A quantum dot of 22 unit cubes in three layers

Layer 1:
· A B C
D E F ·
G H I ·

Layer 2:
· J K L
M N O P
Q R S T

Layer 3:
· · · ·
U V · ·
· · · ·

Layers are stacked along z, with x to the right and y up the page. Bound the lowest eigenvalue λ of the continuum −∇² in the union of A to V, with ψ = 0 on its surface. How much does λ rise when one cube is removed?

Bounds, including those on each rise, are rounded outwards (lower ones down, upper ones up). Gaps and rises come from the printed bounds.

Enlarging the dot lowers λ, so the enclosing 4×3×3 box gives λ ≥ π²(1/16 + 1/9 + 1/9) ≥ 2.810. The ball of the same volume 22, with a radius just under 1.7383, lies lower too (Faber–Krahn), so λ ≥ π²/1.7383² ≥ 3.266. Along a wall-to-wall chord of length ℓ, the kinetic energy is at least π²/ℓ² per unit probability. Summed over the axis-parallel chords through a point, 1/ℓ² is 1/16 + 1/9 + 1/9 = 41/144 in N; 1/9 + 1/9 + 1/9 = 1/3 in E; 1/16 + 1/9 + 1/4 = 61/144 in M, O, R and S; 1/9 + 1/9 + 1/4 = 17/36 in A, B, D, F, H, I, J, K and L; 1/16 + 1/4 + 1/4 = 9/16 in Q; 1/9 + 1/4 + 1/4 = 11/18 in G; and no less in C, P, T, U and V. So λ ≥ 41π²/144 ≥ 2.810.

A plane section, which costs at least its own lowest level (certified separately), can replace two of the chords. Each cube then pays for its section and for the chord normal to it.

normal | sections and their lower bounds | a cheapest cube | λ ≥
x | AEHJNRV 3.26; BFIKOS 3.56; DGMQU 4.69; CLPT 9.35 | N: 3.26 + π²/16 | 3.87
y | DEFMNOPUV 2.69; GHIQRST 3.49; ABCJKL 3.56 | E: 2.69 + π²/9 | 3.78
z | JKLMNOPQRST 1.94; ABCDEFGHI 2.68; UV 12.33 | M: 1.94 + π²/9 | 3.03

The inscribed 2×3×2 box ABEFHIJKNORS gives λ ≤ 11π²/18 ≤ 6.032. A better trial state mixes the normalized ground states of four boxes, each extended by zero: u₁ on ABEFHIJKNORS (2×3×2, level 6.032), u₂ on DEFGHIMNOQRS (3×2×2, level 6.032), u₃ on JKLNOPRST (3×3×1, level 12.07) and u₄ on DEMNUV (2×1×3, level 13.44). Where they overlap, (∫uᵢuⱼ, ∫∇uᵢ·∇uⱼ) is (0.656, 3.06) for u₁u₂; (0.486, 2.27) for u₁u₃; (0.184, −0.0506) for u₁u₄; (0.296, 1.09) for u₂u₃; (0.394, 1.84) for u₂u₄; (0.0956, −0.123) for u₃u₄. These are rounded to the safe side, and ψ = 10u₁ + 9u₂ + u₃ + 2u₄ has ∫ψ² ≥ 341.0544 and ∫|∇ψ|² ≤ 1837.166, so λ ≤ 5.387.

Hersch's method gives each shared face its own number p, and adds p∫ψ² over that face to the energy on one side and −p∫ψ² on the other, which changes nothing in total. Each cube then separates into intervals with these Robin coefficients at their ends (∞ at walls), and λ is at least the lowest cube's level. The table gives each interval's two coefficients and its ground state, with rounded constants and coordinates measured within the cube, and adds up the exact levels, each rounded down.

cube | x ends: ground state | y | z | level ≥
A | (∞, 0.2): sin(1.69x) | (−1.1, ∞): sinh(0.553(1−y)) | (∞, −0.2): sin(1.43z) | 2.85 − 0.31 + 2.05 = 4.59
B | (−0.2, 2.4): sin(0.982(1−x) + 0.39) | (−0.4, ∞): sin(1.26(1−y)) | (∞, −0.2): sin(1.43z) | 0.96 + 1.59 + 2.05 = 4.60
C | (−2.4, ∞): sinh(2.36(1−x)) | (∞, ∞): sin(πy) | (∞, −0.9): sin(0.542z) | −5.56 + 9.86 + 0.29 = 4.59
D | (∞, −1.2): sinh(0.790x) | (0.3, ∞): sin(1.74(1−y)) | (∞, −0.1): sin(1.50z) | −0.63 + 3.03 + 2.26 = 4.66
E | (1.2, 0.2): cos(1.04x − 0.85) | (0.4, 1.1): cos(1.12y − 0.34) | (∞, −0.1): sin(1.50z) | 1.09 + 1.25 + 2.26 = 4.60
F | (−0.2, ∞): sin(1.43(1−x)) | (0.5, 0.4): cos(0.914y − 0.50) | (∞, −0.3): sin(1.35z) | 2.05 + 0.83 + 1.82 = 4.70
G | (∞, −0.6): sin(1.05x) | (∞, −0.3): sin(1.35y) | (∞, −0.3): sin(1.35z) | 1.10 + 1.82 + 1.82 = 4.74
H | (0.6, 0.3): cos(0.905x − 0.59) | (∞, −0.4): sin(1.26y) | (∞, −0.1): sin(1.50z) | 0.81 + 1.59 + 2.26 = 4.66
I | (−0.3, ∞): sin(1.35(1−x)) | (∞, −0.5): sin(1.17y) | (∞, −0.4): sin(1.26z) | 1.82 + 1.35 + 1.59 = 4.76
J | (∞, 0.2): sin(1.69x) | (−1.3, ∞): sinh(0.978(1−y)) | (0.2, ∞): sin(1.69(1−z)) | 2.85 − 0.96 + 2.85 = 4.74
K | (−0.2, 1.6): sin(0.851(1−x) + 0.49) | (−0.6, ∞): sin(1.05(1−y)) | (0.2, ∞): sin(1.69(1−z)) | 0.72 + 1.10 + 2.85 = 4.67
L | (−1.6, ∞): sinh(1.43(1−x)) | (0.2, ∞): sin(1.69(1−y)) | (0.9, ∞): sin(1.99(1−z)) | −2.04 + 2.85 + 3.97 = 4.78
M | (∞, −1.2): sinh(0.790x) | (0.8, ∞): sin(1.96(1−y)) | (0.1, 2.2): sin(1.17(1−z) + 0.49) | −0.63 + 3.83 + 1.36 = 4.56
N | (1.2, 0.5): cos(1.19x − 0.79) | (0.6, 1.3): cos(1.25y − 0.45) | (0.1, 3.1): sin(1.26(1−z) + 0.39) | 1.41 + 1.56 + 1.59 = 4.56
O | (−0.5, 2.3): sin(0.634(1−x) + 0.27) | (0.7, 0.6): cos(1.08y − 0.57) | (0.3, ∞): sin(1.74(1−z)) | 0.40 + 1.16 + 3.03 = 4.59
P | (−2.3, ∞): sinh(2.25(1−x)) | (0.5, −0.2): cos(0.426y − 0.86) | (∞, ∞): sin(πz) | −5.06 + 0.18 + 9.86 = 4.98
Q | (∞, −0.6): sin(1.05x) | (∞, −0.8): sin(0.759y) | (0.3, ∞): sin(1.74(1−z)) | 1.10 + 0.57 + 3.03 = 4.70
R | (0.6, 0.4): cos(0.956x − 0.56) | (∞, −0.6): sin(1.05y) | (0.1, ∞): sin(1.63(1−z)) | 0.91 + 1.10 + 2.66 = 4.67
S | (−0.4, 2.6): sin(0.810(1−x) + 0.30) | (∞, −0.7): sin(0.921y) | (0.4, ∞): sin(1.79(1−z)) | 0.65 + 0.84 + 3.20 = 4.69
T | (−2.6, ∞): sinh(2.57(1−x)) | (∞, −0.5): sin(1.17y) | (∞, ∞): sin(πz) | −6.61 + 1.35 + 9.86 = 4.60
U | (∞, −1.2): sinh(0.790x) | (∞, ∞): sin(πy) | (−2.2, ∞): sinh(2.14(1−z)) | −0.63 + 9.86 − 4.58 = 4.65
V | (1.2, ∞): sin(2.09(1−x)) | (∞, ∞): sin(πy) | (−3.1, ∞): sinh(3.09(1−z)) | 4.37 + 9.86 − 9.54 = 4.69

Hence λ ≥ 4.56, set by M and N, which beats the planes' 3.87. Subdividing tightens this. Each row below uses the optimal p on its grid for the lower bound, and Rayleigh–Ritz with piecewise triquadratic functions for the upper one. Graded parts grow as 1:3:5 from both ends.

parts per side | numbers p | functions | lower | upper | gap/upper | time
1 | 38 | 83 | 4.64 | 4.99 | 7.0% | 10 ms
2 equal | 416 | 999 | 4.74 | 4.94 | 4.0% | 70 ms
4 equal | 3776 | 9551 | 4.824 | 4.913 | 1.8% | 1.2 s
4 graded | 3776 | 9551 | 4.846 | 4.908 | 1.3% | 1.0 s
6 graded | 13248 | 34103 | 4.872 | 4.904 | 0.65% | 16 s

Removing a cube can only raise λ. The same method encloses the new level, here for seven of the cubes, favouring the well-occupied ones, beside the (uncertified) probability that each held before. Rises are measured from [4.872, 4.904].

removed | probability | lower | upper | rise
E | 16% | 7.77 | 8.06 | 58% to 66%
F | 8.6% | 6.19 | 6.34 | 26% to 31%
H | 7.2% | 5.95 | 6.11 | 21% to 26%
J | 3.1% | 5.486 | 5.556 | 11% to 15%
M | 3.3% | 5.397 | 5.468 | 10% to 13%
N | 20% | 8.17 | 8.47 | 66% to 74%
O | 11% | 6.32 | 6.44 | 28% to 33%